Building a superpotential for a flat-bottomed well in two dimensions, one function at a time

In the continuum in two dimensions, H = −∇² + V(r) (ħ = 1, mass ½), with V(r) = −60e^(−r⁴). Bound the lowest level E with m = 0 and with |m| = 2 by factorizing H. Errors are relative to the binding energy.

Bounds are rounded outwards (lower ones down, upper ones up). Errors come from the printed numbers, unless stated otherwise.

For m = 0 and any φ(r), let A = d/dr − 1/(2r) + φ. On reduced radial functions H = A†A + L, where L = V + φ′ + φ/r − φ², so E ≥ inf L (Barta), as A†A ≥ 0. If the solution of Au = 0 has a finite norm and energy, it gives the upper bound ⟨L⟩. Maximizing inf L is a convex problem. Of 27 candidate terms, each step adds the one that does best and can be rounded and proved in interval arithmetic, with near ties going to the shorter formula. A few of the others, picked by rank, are compared with it, using unrounded and uncertified optima. The tables give each step's bounds, L at a few radii, and the time to round and prove the lower bound. Errors are measured from the middle of the node count's interval.

1. Alone, r/√(1 + r²) leaves an error of 4.5%. Using r/(1 + r²) instead would make it 1.3 times as large, and using r e^(−r²) instead would make it 1.4 times as large. With φ = 5r/√(1 + r²), L = 10/√(1 + r²) − 25r²/(1 + r²) − 5r²/(1 + r²)^(3/2) − 60e^(−r⁴) ≥ −53.5, tightest at r ≈ 0.45. Here u = √r exp(−5√(1 + r²)).
2. Adding r e^(−4r²) removes 69% of the error. That gain would be 86% as large with r/√(0.25 + r²), under 1% with 1/√r and under 1% with a constant. With φ = 7r/√(1 + r²) − 2.95r e^(−4r²), L = 14/√(1 + r²) − 49r²/(1 + r²) − 7r²/(1 + r²)^(3/2) − 5.9e^(−4r²) + 23.6r²e^(−4r²) + 41.3r²e^(−4r²)/√(1 + r²) − 8.7025r²e^(−8r²) − 60e^(−r⁴) ≥ −51.9, tightest at r ≈ 0 and 0.56. Here u = √r exp(−7√(1 + r²) − 0.36875e^(−4r²)).
3. Adding r/(0.25 + r²) removes 37% of the error. That gain would be 87% as large with r/√(0.04 + r²), 41% with e^(−r) and under 1% with 1/r. With φ = 5r/√(1 + r²) − 8r e^(−4r²) + 1.83r/(0.25 + r²), φ′ = 5/(1 + r²)^(3/2) + (64r² − 8)e^(−4r²) − 7.32(1 + 2r)(2r − 1)/(1 + 4r²)² and L ≥ −51.64, tightest at r ≈ 0.19 and 0.60.

A validated node count gives −51.1920 < E < −51.1919.
step | lower | error | upper | error | L(0.03) | L(0.18) | L(0.36) | L(0.58) | L(0.9) | time
1 | −53.5 | 4.5% | −50.33 | 1.7% | −50.0 | −51.0 | −53.0 | −52.3 | −36.6 | 30 ms
2 | −51.9 | 1.4% | −51.096 | 0.19% | −51.88 | −51.48 | −51.30 | −51.87 | −43.50 | 70 ms
3 | −51.64 | 0.88% | −51.106 | 0.17% | −51.38 | −51.63 | −51.31 | −51.59 | −44.46 | 90 ms

Refitting without one term multiplies the final unrounded error by 2.0 (r/√(1 + r²)), 2.3 (r e^(−4r²)) and 1.6 (r/(0.25 + r²)). At step 3 the dual optimum (uncertified), the lowest-energy distribution that these terms can't rule out, puts probabilities 0.517 and 0.483 at r ≈ 0.211 and 0.584. Its ⟨r⟩ ≈ 0.391 and ⟨V⟩ ≈ −56.8 compare with the true 0.379 and −56.8.

For |m| = 2, L = V + φ′ + 5φ/r − φ².

1. Alone, r e^(−0.25r²) leaves an error of 9.9%. Using r/(4 + r²) instead would make it about the same, and using r e^(−0.5r) instead would make it 1.3 times as large. With φ = 7r e^(−0.25r²), L = 42e^(−0.25r²) − 3.5r²e^(−0.25r²) − 49r²e^(−0.5r²) − 60e^(−r⁴) ≥ −30.5, tightest at r ≈ 0.66.
2. Adding r/√(0.25 + r²) removes 55% of the error. That gain would be 96% as large with r/(1 + r²). With φ = 11.6r e^(−0.25r²) − 3.2r/√(0.25 + r²), L = −19.2/√(0.25 + r²) − 10.24r²/(0.25 + r²) + 3.2r²/(0.25 + r²)^(3/2) + 69.6e^(−0.25r²) − 5.8r²e^(−0.25r²) + 74.24r²e^(−0.25r²)/√(0.25 + r²) − 134.56r²e^(−0.5r²) − 60e^(−r⁴) ≥ −29, tightest at r ≈ 0.71.
3. Adding e^(−5r) removes 56% of the error. That gain would be 90% as large with 1/r. With φ = 13.7r e^(−0.25r²) − 4.9r/√(0.25 + r²) + e^(−5r), φ′ = 6.85(2 − r²)e^(−0.25r²) − 9.8/(1 + 4r²)^(3/2) − 5e^(−5r) and L ≥ −28.31, tightest at r ≈ 0.30, 0.71 and 1.6.

A validated node count gives −27.761 < E < −27.760.
step | lower | error | upper | error | L(0.2) | L(0.46) | L(0.64) | L(0.85) | L(1) | time
1 | −30.5 | 9.9% | u ∉ L² | – | −20.4 | −27.6 | −30.5 | −27.3 | −21.8 | 30 ms
2 | −29 | 4.5% | u ∉ L² | – | −27.3 | −27.0 | −28.7 | −28.0 | −25.4 | 80 ms
3 | −28.31 | 2.0% | u ∉ L² | – | −26.36 | −27.78 | −28.17 | −27.60 | −25.79 | 0.2 s